Inner projections for two electrons on a 4-sphere

Two electrons on the surface of a 4-sphere in ℝ⁵ have H = −½(∇₁² + ∇₂²) + V, with V = 1/r along the chord r, for unit radius. For a radius of 1 bohr the energy is E hartree. E is the lowest level of symmetry ¹D°, whose states are functions of r times (x₁y₂ − x₂y₁)(z₁ − z₂) + (x₁z₂ − x₂z₁)(y₁ − y₂).

Bounds are rounded outwards (lower ones down, upper ones up). Gaps come from the printed numbers.

Write the state as f(r) times the free state with orbital momenta 1 and 2. On f, H = 7 + K + V, and means ⟨…⟩ have the weight r⁷(4 − r²)² on [0, 2]. Here Krᵏ = ¼k(k + 12) rᵏ − k(k + 6) rᵏ⁻², so Kr = −7/r + (13/4)r and Kr² = −16 + 7r². Its levels are 0, 7, 16, … ⟨Krᵏ⟩ = 0 and ⟨r⟩ = 640/429 give ⟨r⁻¹⟩ = 160/231, ⟨r²⟩ = 16/7, ⟨r³⟩ = 512/143, ⟨r⁴⟩ = 40/7 and ⟨r⁵⟩ = 2048/221.

Schwarz's inequality gives V ≥ |g⟩⟨g|/⟨g²/V⟩ for any g. Choosing g = (K − ε)f makes this weaker repulsion solvable: it lifts as many of K's levels above ε as the quadratic form G = ⟨fg⟩ + ⟨g²/V⟩ has negative directions. Try f = 1 + (1/7)r, with Kf = −1/r + (13/28)r and 1/V = r:
⟨f²⟩ = ⟨1 + (2/7)r + (1/49)r²⟩ = 1 + 1280/3003 + 16/343 = 216731/147147
⟨f Kf⟩ = ⟨−1/r − 1/7 + (13/28)r + (13/196)r²⟩ = −160/231 − 1/7 + 160/231 + 52/343 = 3/343
⟨rf²⟩ = ⟨r + (2/7)r² + (1/49)r³⟩ = 640/429 + 32/49 + 512/7007 = 46624/21021
⟨rf Kf⟩ = ⟨−1 − (1/7)r + (13/28)r² + (13/196)r³⟩ = −1 − 640/3003 + 52/49 + 128/539 = 257/3003
⟨r(Kf)²⟩ = ⟨1/r − (13/14)r + (169/784)r³⟩ = 160/231 − 320/231 + 416/539 = 128/1617.
So G ≈ 0.087905 − 1.6440ε + 2.2180ε², negative from 0.058 to 0.683. Hence E − 7 ≥ 0.683. This f has the exact cusp, so (K + V)f = 1/7 + (13/28)r, with mean 0.69085 and variance 0.00546. Temple's bound with the free level 7 is 0.689.

At ε = 0.69, one level must be lifted:
f = 1 + 0.12r − 0.012r²
g = −0.84/r − 0.498 + 0.3072r − 0.07572r²
⟨fg⟩ ≈ ⟨−0.84/r − 0.5988 + 0.25752r − 0.03288r² − 0.0127728r³ + 0.00090864r⁴⟩ ≈ −0.912133
⟨g²/V⟩ ≈ ⟨0.7056/r + 0.83664 − 0.268092r − 0.1787616r² + 0.169789r³ − 0.04652237r⁴ + 0.005733518r⁵⟩ ≈ 0.912025.
G ≈ −0.000108 < 0, so E − 7 ≥ 0.69. Bazley's projection on 1, 2, 4, 8 and 16 of K's eigenfunctions gives 0.670, 0.6876, 0.68993, 0.6900839 and 0.690088719.

Building f from the first n of 1, r, r², …, with Rayleigh–Ritz in the same, encloses E − 7. Gaps are relative to V's shift of this level, about 0.690.
n | lower | upper | gap | time
2 | 0.68988 | 0.69011 | 0.033% | 8 ms
3 | 0.6900853 | 0.6900890 | 0.00054% | 9 ms
4 | 0.690088737 | 0.690088815 | 1.1×10⁻⁵% | 10 ms
So 7.690088737 ≤ E ≤ 7.690088815.